Two spinless fermions in a box with a barrier, in one dimension

Two spinless fermions (ħ = m = 1) move in the continuum between hard walls at x = ±4, in the potential v(x) = 0.5χ[−0.25, 0.25], where χ is 1 on its interval and 0 elsewhere. They have the softened dipolar repulsion w(r) = 0.5/(r² + 0.5625)^(3/2). E is the lowest level, and E′ the second level.

Bounds, including those on one-particle levels and Onsager's cost, are rounded outwards (lower ones down, upper ones up). Tabulated gaps come from the printed numbers.

The lowest one-particle levels are:
orbital | free wavenumber | energy to first order in v | certified at least
1 | (1/8)π | 0.0771 + 0.0623 | 0.1301
2 | (1/4)π | 0.3084 + 0.0008 | 0.3092
3 | (3/8)π | 0.6940 + 0.0607 | 0.7549
4 | (1/2)π | 1.2337 + 0.0031 | 1.2367
Dropping w gives E ≥ 0.1301 + 0.3092 = 0.4393.

Onsager: w is positive definite, so the two particles with countercharges 0.4 and 0.4 at −1.75 and 1.75 have energy ≥ 0, self-terms included. In place of their repulsion, v gains 0.4w(|x + 1.75|) + 0.4w(|x − 1.75|), at a cost of ½(2 + 0.4² + 0.4²)w(0) + 0.16w(3.5) ≤ 1.377. The new levels give E ≥ 0.336 + 0.558 − 1.377 = −0.483, worse than dropping w.

A preliminary trial state gives E ≤ 0.48. Bazley's inequality w ≥ P[P(w + c)⁻¹P]⁻¹P − c holds for any projection P and shift c > 0. If P keeps the orbital products with energy under the cutoff 0.48 + c, all others stay at or above 0.48, and a finite matrix gives the bound. For the orbitals (1,2) alone, ⟨w⟩ ≈ 0.230 − 0.194 ≈ 0.036 would become 1/3.052 − 0.3 ≈ 0.028 at c = 0.3. The cutoff 0.78 keeps one state and gives 0.467. The best trial state's main configurations in the first eight orbitals have these uncertified weights.
orbitals | energy | in that matrix's lowest state | in the best trial state
(1,2) | 0.1301 + 0.3092 = 0.4393 | 1.0000 | 0.9963
(2,3) | 0.3092 + 0.7549 = 1.0641 | left out | 0.0031
(3,4) | 0.7549 + 1.2367 = 1.9916 | left out | 0.0003
all others | – | under 0.0005 | 0.0003

Rayleigh–Ritz gives upper bounds, and gaps are relative to w's effect, 0.0328.
c | cutoff | states | lower | upper | gap | time
0.3 | 0.78 | 1 | 0.4670 | 0.4757 | 27% | 30 ms
1 | 1.48 | 4 | 0.4708 | 0.4733 | 7.6% | 30 ms
3 | 3.48 | 12 | 0.47193 | 0.47232 | 1.2% | 30 ms
10 | 10.48 | 43 | 0.472103 | 0.472133 | 0.091% | 30 ms
30 | 30.48 | 138 | 0.4721102 | 0.4721136 | 0.010% | 50 ms
At the fixed cutoff 10.48, c = 0.5 gives 0.471837, c = 5 gives 0.472079, c = 10 gives 0.472103 and c = 11 gives only the omitted states' 10.48 − 11 = −0.52. Altogether 0.4721102 ≤ E ≤ 0.4721136. Even without w, the enclosures of the orbital energies would leave a gap of 3.3×10⁻⁶.

The same method encloses the other states.
state | bound without w | main orbitals and weight | lower | upper | minus E
second level | 0.8850 | (1,3), 99% | 0.9500499 | 0.9500579 | [0.4779363, 0.4779477]
third level | 1.0641 | (2,3), 99% | 1.1341551 | 1.1341617 | [0.6620415, 0.6620515]

Other repulsions give:
w | E | E′ − E
0.05/(r² + 0.5625)^(3/2) | [0.44298, 0.44299] | [0.44931, 0.44933]
0.125/(r² + 0.5625)^(3/2) | [0.44821, 0.44822] | [0.45452, 0.45455]
0.25/(r² + 0.5625)^(3/2) | [0.45657, 0.45658] | [0.46280, 0.46282]
0.75/(r² + 0.5625)^(3/2) | [0.48632, 0.48633] | [0.49139, 0.49142]